Ising model on the Shastry–Sutherland lattice, with J₁, J₂, J₃, J₄, J₇ and J₈

The infinite Shastry–Sutherland lattice has sites (1,−2), (−2,−1), (2,1), (−1,2), repeated with periods (6,0) and (0,6), with metric R² = x² + y². Each site has a spin σ = ±1, and H = Σ J σᵢσⱼ, counting each pair once, with couplings labelled by symmetry class.

class | R² | example | pairs per site
1 | 8 | (4,−1) to (2,1) | 1/2
2 | 10 | (2,1) to (−1,2) | 2
3 | 20 | (−2,−1) to (2,1) | 1
4 | 32 | (1,−2) to (5,2) | 1/2
7 | 58 | (−5,−2) to (2,1) | 2
8 | 68 | (4,−1) to (−4,1) | 1

Bound the ground-state energy per site, E₀, for (J₁, J₂, J₃, J₄, J₇, J₈) = (−4, −1, 2, −2, 2, 1), (3, 1, 1, −1, 1, 1), (4, 1, 1, 1, −1, −1) and (6, 3, −4, −2, −3, 1).

With spatial averages C = ⟨σᵢσⱼ⟩, the energy per site is E = (1/2)J₁C₁ + 2J₂C₂ + J₃C₃ + (1/2)J₄C₄ + 2J₇C₇ + J₈C₈. An inequality that holds in every state of a small cluster can be averaged over all the cluster's symmetry images. That makes it a linear constraint on these moments in any configuration, periodic or not. Below, a, b, c, … are the values on a cluster's sites, in order, and brackets give the classes of their pairs. Each step adds a constraint that the last optimum violates, and minimizes E again. The steps were picked from a wider search, with the final certificate known.

For (−4, −1, 2, −2, 2, 1), E = −2C₁ − 2C₂ + 2C₃ − C₄ + 4C₇ + C₈. Term by term, E ≥ −12 at the moments (C₁, C₂, C₃, C₄, C₇, C₈) = (1, 1, −1, 1, −1, −1).
On the right triangle a (1,−2), b (2,1), c (−1,2) [ab, bc in class 2; ac in 3], ⟨(a−b+c)²⟩ = 3 − 4C₂ + 2C₃ ≥ 1, as the sum is odd, so L₁ = 1 − 2C₂ + C₃ ≥ 0. It was −2 at the last optimum; now linear programming gives E ≥ −10 at (1, 0, −1, 1, −1, −1).
On the triangle a (1,−2), b (2,1), c (−2,5) [ab in 2; bc in 4; ac in 7], (a−b+c)² ≥ 1 gives L₂ = 1 − C₂ − C₄ + C₇ ≥ 0. It was −1; now E ≥ −9 at (1, 0, −1, 0, −1, −1).
On (−2,−1), (2,1), (5,2) [bc in 2; ab in 3; ac in 7], (a+b+c)² ≥ 1 gives L₃ = 1 + C₂ + C₃ + C₇ ≥ 0. It was −1; now E ≥ −8 at (1, 1/3, −1/3, −1/3, −1, −1).
On (1,−2), (5,2), (−2,5) [ab in 4; ac, bc in 7], (a+b+c)² ≥ 1 gives L₄ = 1 + C₄ + 2C₇ ≥ 0. It was −4/3; now E ≥ −36/5 at (1, 1/5, −3/5, 1/5, −3/5, −1).
On a (2,1), b (4,−1), c (−4,1), d (−1,8) [ab in 1; cd, da in 7; bc in 8], one of a = b, b ≠ c, c ≠ d, d ≠ a must fail. Their failure rates obey (1 − C₁)/2 + (1 + C₈)/2 + 2(1 + C₇)/2 ≥ 1, or L₅ = 2 − C₁ + 2C₇ + C₈ ≥ 0. It was −6/5; now E ≥ −6 at (1, 1/5, −3/5, 1/5, −3/5, 1/5).
The certificate is E + 6 = L₁ + L₂ + L₃ + L₅ + (1 − C₁), in which no term is negative. From above, a search of periodic cells suggests σ = −1 only where x + y ≡ 1 mod 4 (8-site cell). Per cell 0 of 4, 8 of 16, 8 of 8, 0 of 4, 8 of 16 and 8 of 8 pairs are antiparallel, and the moments are (1, 0, −1, 1, 0, −1), so E₀ = −6.
Relative to the ordering energy (a uniformly random configuration’s energy minus this one’s), 6, the gap went 100%, 67%, 50%, 33%, 20%, 0, and dropping one constraint reopens it to 22% (L₁), 22% (L₂), 11% (L₃) or 20% (L₅). The simpler choice of σ = −1 only where x ≡ 0 mod 2 (4-site cell) has moments (1, −1, 1, 1, −1, 1), so the certificate's nonzero term is L₁ = 4, and it lies 4 above the lower bound.

For (3, 1, 1, −1, 1, 1), E = (3/2)C₁ + 2C₂ + C₃ − (1/2)C₄ + 2C₇ + C₈. With L₁ to L₅, E ≥ −6 at (−1, −1, 1, 1, −1, −1).
On (2,1), (−1,2), (1,4) [bc in 1; ab, ac in 2], (a+b+c)² ≥ 1 gives L₆ = 1 + C₁ + 2C₂ ≥ 0. It was −2; now E ≥ −13/3 at (−1, 0, −1/3, 1/3, −2/3, −1).
On a (2,1), b (−2,5), c (−4,1), d (4,−1) [da in 1; bc in 3; ab in 4; cd in 8], one of a = b, b ≠ c, c ≠ d, d ≠ a must fail. Their failure rates obey (1 − C₄)/2 + (1 + C₃)/2 + (1 + C₈)/2 + (1 + C₁)/2 ≥ 1, or L₇ = 2 + C₁ + C₃ − C₄ + C₈ ≥ 0. It was −2/3; now E ≥ −4 at (−1/2, −1/4, 0, 1/2, −3/4, −1).
On a (−7,−4), b (1,−2), c (2,1), d (−5,4) [bc in 2; cd in 7; ab, da in 8], one of a ≠ b, b = c, c ≠ d, d ≠ a must fail. Their failure rates obey 2(1 + C₈)/2 + (1 − C₂)/2 + (1 + C₇)/2 ≥ 1, or L₈ = 2 − C₂ + C₇ + 2C₈ ≥ 0. It was −1/2; now E ≥ −27/7 at (−5/7, −1/7, −1/7, 3/7, −5/7, −5/7).
On a (−1,2), b (1,4), c (8,1), d (10,−7), e (2,−5) [ab in 1; bc, ea in 7; cd, de in 8], one of a ≠ b, b ≠ c, c ≠ d, d ≠ e, e ≠ a must fail. Their failure rates obey (1 + C₁)/2 + 2(1 + C₇)/2 + 2(1 + C₈)/2 ≥ 1, or L₉ = 3 + C₁ + 2C₇ + 2C₈ ≥ 0. It was −4/7; now E ≥ −11/3 at (−1, 0, −1/3, 1/3, −2/3, −1/3).
The certificate is E + 11/3 = (1/3)L₂ + (5/6)L₃ + (3/4)L₆ + (1/6)L₇ + (5/12)L₉ + (1/6)(1 + C₁). Take σ = −1 only where y ≡ 1, 2, 5 mod 9 (12-site cell). Per cell 6 of 6, 12 of 24, 8 of 12, 2 of 6, 20 of 24 and 8 of 12 pairs are antiparallel, which matches the optimum, so E₀ = −11/3.
Relative to the ordering energy, 11/3, the gap went 64%, 18%, 9.1%, 5.2%, 0, and dropping one constraint reopens it to 9.1% (L₂), 18% (L₃), 36% (L₆), 9.1% (L₇) or 5.2% (L₉). For general couplings the multipliers are (2J₇ − J₃ − J₄ − J₈)/3 on L₂, (4J₃ + J₄ + 4J₇ − 2J₈)/6 on L₃, (4J₂ − 2J₃ − J₄)/4 on L₆, (2J₃ − J₄ − 4J₇ + 2J₈)/6 on L₇, (J₄ + 4J₇ + 4J₈ − 2J₃)/12 on L₉ and (3J₁ − 6J₂ + 2J₃ + 2J₄ + 2J₇ − 4J₈)/6 on (1 + C₁). Varying J₈ alone, the proof holds for 1/2 ≤ J₈ ≤ 5/4.

For (4, 1, 1, 1, −1, −1), E = 2C₁ + 2C₂ + C₃ + (1/2)C₄ − 2C₇ − C₈. With L₁ to L₉, E ≥ −13/2 at (−1, 0, −1, −1, 1, 1).
On the sites of L₄, (a+b−c)² ≥ 1 gives L₁₀ = 1 + C₄ − 2C₇ ≥ 0. It was −2; now E ≥ −11/2 at (−1, 0, −1, 1, 1, 1).
On the sites of L₃, (a+b−c)² ≥ 1 gives L₁₁ = 1 − C₂ + C₃ − C₇ ≥ 0. It was −1; now E ≥ −9/2 at (−1, 0, −1, −1, 0, 1).
On the parallelogram a (4,−1), b (−4,1), c (−2,−1), d (2,1) [bc, da in 1; cd in 3; ab in 8], one of a = b, b ≠ c, c ≠ d, d ≠ a must fail. Their failure rates obey (1 − C₈)/2 + 2(1 + C₁)/2 + (1 + C₃)/2 ≥ 1, or L₁₂ = 2 + 2C₁ + C₃ − C₈ ≥ 0. It was −2; now E ≥ −25/6 at (−1/3, −1/3, −1/3, 1, 1, 1).
On a (−4,1), b (−1,8), c (2,1), d (4,−1) [cd in 1; ab, bc in 7; da in 8], one of a = b, b = c, c ≠ d, d = a must fail. Their failure rates obey 2(1 − C₇)/2 + (1 + C₁)/2 + (1 − C₈)/2 ≥ 1, or L₁₃ = 2 + C₁ − 2C₇ − C₈ ≥ 0. It was −4/3; now E ≥ −4 at (0, −1/2, −1, 0, 1/2, 1).
On the sites of L₁, (a+b+c)² ≥ 1 gives L₁₄ = 1 + 2C₂ + C₃ ≥ 0. It was −1; now E ≥ −7/2 at (−3/5, −1/5, −3/5, 1/5, 3/5, 1/5).
On a (−1,−4), b (1,−2), c (−2,−1), d (2,1), e (−1,2), f (5,2), g (1,4), add these lines, whose means follow the arrows:
  ab + eg → 2C₁
  bc + bd + ce + de + dg → 5C₂
  be + cd + fg → 3C₃
  −cf → −C₇
  −ag → −C₈
Over 2⁷ states the least sum is −4, so L₁₅ = 4 + 2C₁ + 5C₂ + 3C₃ − C₇ − C₈ ≥ 0. It was −4/5; now E ≥ −47/14 at (−3/7, −2/7, −1/7, −3/7, 2/7, 1).
On (4,−1), (−4,1), (2,1) [ac in 1; bc in a further class 6, with R² = 36; ab in 8], (a−b+c)² ≥ 1 gives 1 + C₁ − C₈ − C₆ ≥ 0. On a (1,−2), b (2,1), c (−1,2), d (5,2), e (1,4) [ce in 1; ab, bc, bd, be in 2; ac, de in 3; ad in 4; ae, cd in 6], ⟨(a+b+c+d+e)²⟩ = 5 + 2C₁ + 8C₂ + 4C₃ + 2C₄ + 4C₆ ≥ 1, so 2 + C₁ + 4C₂ + 2C₃ + C₄ + 2C₆ ≥ 0. Adding these two with weights 2 and 1 cancels C₆ and leaves L₁₆ = 4 + 3C₁ + 4C₂ + 2C₃ + C₄ − 2C₈ ≥ 0. It was −8/7; now E ≥ −10/3 at (−2/3, −1/6, −1/3, 0, 1/2, 1/3).
The certificate is E + 10/3 = (7/16)L₆ + (23/48)L₁₀ + (1/3)L₁₂ + (5/12)L₁₃ + (5/24)L₁₅ + (1/48)L₁₆. Take σ = −1 only at (4,−7), (−1,−4), (7,−2), (4,−1), (10,−1), (−4,1), (2,1), (−1,2), (−5,4), (7,4), (2,7), (−1,8), with periods (6,12), (12,−12) (24-site cell). Per cell 10 of 12, 28 of 48, 16 of 24, 6 of 12, 12 of 48 and 8 of 24 pairs are antiparallel, which matches the optimum, so E₀ = −10/3.
Relative to the ordering energy, 10/3, the gap went 95%, 65%, 35%, 25%, 20%, 5.0%, 0.71%, 0, and dropping one constraint reopens it to 12% (L₆), 17% (L₁₀), 5.0% (L₁₂), 19% (L₁₃), 5.0% (L₁₅) or 0.71% (L₁₆). As C₄ = −(1/8)L₆ + (5/8)L₁₀ − (1/2)L₁₃ − (1/4)L₁₅ + (3/8)L₁₆, any configuration within ε of E₀ has −(6/5)ε ≤ C₄ ≤ 18ε.

For (6, 3, −4, −2, −3, 1), E = 3C₁ + 6C₂ − 4C₃ − C₄ − 6C₇ + C₈. With L₁ to L₁₆, E ≥ −15 at (−1, 0, 1, 1, 1, −1).
On the sites of L₃, (b+c−a)² ≥ 1 gives L₁₇ = 1 + C₂ − C₃ − C₇ ≥ 0. It was −1; now E ≥ −49/5 at (−1, 0, 1/5, 3/5, 4/5, −3/5).
On the sites of L₂, (a+b−c)² ≥ 1 gives L₁₈ = 1 + C₂ − C₄ − C₇ ≥ 0. It was −2/5; now E ≥ −29/3 at (−1, 0, 1/3, 1/3, 2/3, −1).
On the parallelogram a (2,1), b (−2,−1), c (−4,1), d (4,−1) [bc, da in 1; ab in 3; cd in 8], one of a = b, b ≠ c, c ≠ d, d ≠ a must fail. Their failure rates obey (1 − C₃)/2 + 2(1 + C₁)/2 + (1 + C₈)/2 ≥ 1, or L₁₉ = 2 + 2C₁ − C₃ + C₈ ≥ 0. It was −4/3; now E ≥ −91/11 at (−9/11, −1/11, 3/11, 3/11, 7/11, −1/11).
On a (−1,2), b (1,−2), c (8,1), d (1,4) [da in 1; ab in 3; bc, cd in 7], one of a = b, b = c, c = d, d ≠ a must fail. Their failure rates obey (1 − C₃)/2 + 2(1 − C₇)/2 + (1 + C₁)/2 ≥ 1, or L₂₀ = 2 + C₁ − C₃ − 2C₇ ≥ 0. It was −4/11; now E ≥ −41/5 at (−3/5, −1/5, 1/5, 1/5, 3/5, −3/5).
On (4,−1), (−1,2), (1,4) [bc in 1; ab, ac in a further class 5, with R² = 34], (b+c−a)² ≥ 1 gives 1 + C₁ − 2C₅ ≥ 0. On a (1,−2), b (4,−1), c (2,1), d (8,1), e (1,4) [bc in 1; ab, ac, ce in 2; bd in 3; be in 5; ae, cd in 6; ad, de in 7], ⟨(a+b+c−d+e)²⟩ = 5 + 2C₁ + 6C₂ − 2C₃ − 4C₇ + 2C₅ ≥ 1, so 2 + C₁ + 3C₂ − C₃ − 2C₇ + C₅ ≥ 0. Adding these two with weights 1 and 2 cancels C₅ and leaves L₂₁ = 5 + 3C₁ + 6C₂ − 2C₃ − 4C₇ ≥ 0. It was −4/5; now E ≥ −103/13 at (−5/13, −2/13, 3/13, 3/13, 8/13, −1).
On a (2,−5), b (8,−5), c (−1,−4), d (5,−4), e (1,−2), f (7,−2), g (−2,−1), k (8,1), l (−1,2), m (5,2), o (1,4), p (7,4), r (−2,5), s (4,5), add:
  2(ce + mp) + df + lo → 6C₁
  2(ae + eg + km + ms) + bd + bf + lr + or → 12C₂
  −3(de + el + fm + mo) → −12C₃
  −4em → −4C₄
  −(al + be + bm + dg + er + fs + ko + mr) − 2(am + ek + es + gm) → −16C₇
  cf + co + dp + lp → 4C₈
  dm + ef + eo + lm − (cd + cl + fp + op) → 0, in class 6
  2(dl + fo) − 2(ak + gs) → 0, in a further class 9, with R² = 72
  ao + ds + fg + kl − (bc + bp + cr + pr) → 0, in a further class 11, with R² = 82
Over 2¹⁴ states the least sum is −18, so L₂₂ = 9 + 3C₁ + 6C₂ − 6C₃ − 2C₄ − 8C₇ + 2C₈ ≥ 0. It was −24/13; now E ≥ −7 at (−1, 0, 1, 1, 0, 1).
The certificate is E + 7 = (1/2)L₂₁ + (1/2)L₂₂. Take σ = +1 only where 4x + 3y ≡ 1, 2, 4, 5, 8, 13, 23, 28 mod 30 (20-site cell). Per cell 8 of 10, 24 of 40, 4 of 20, 4 of 10, 16 of 40 and 12 of 20 pairs are antiparallel, and the moments are (−3/5, −1/5, 3/5, 1/5, 1/5, −1/5), so E₀ = −7.
Relative to the ordering energy, 7, the gap went 114%, 40%, 38%, 18%, 17%, 13%, 0, and dropping one constraint reopens it to 5.7% (L₂₁) or 13% (L₂₂). The simpler choice of σ = −1 only where y ≡ 1, 4, 5, 8, 11, 16 mod 18 (12-site cell) has moments (−1, 0, −1/3, 1/3, 2/3, −1/3), so the certificate's nonzero term is L₂₂ = 4/3, and it lies (1/2)·(4/3) = 2/3 above the lower bound.

The searches whose results were kept took 0.8 s.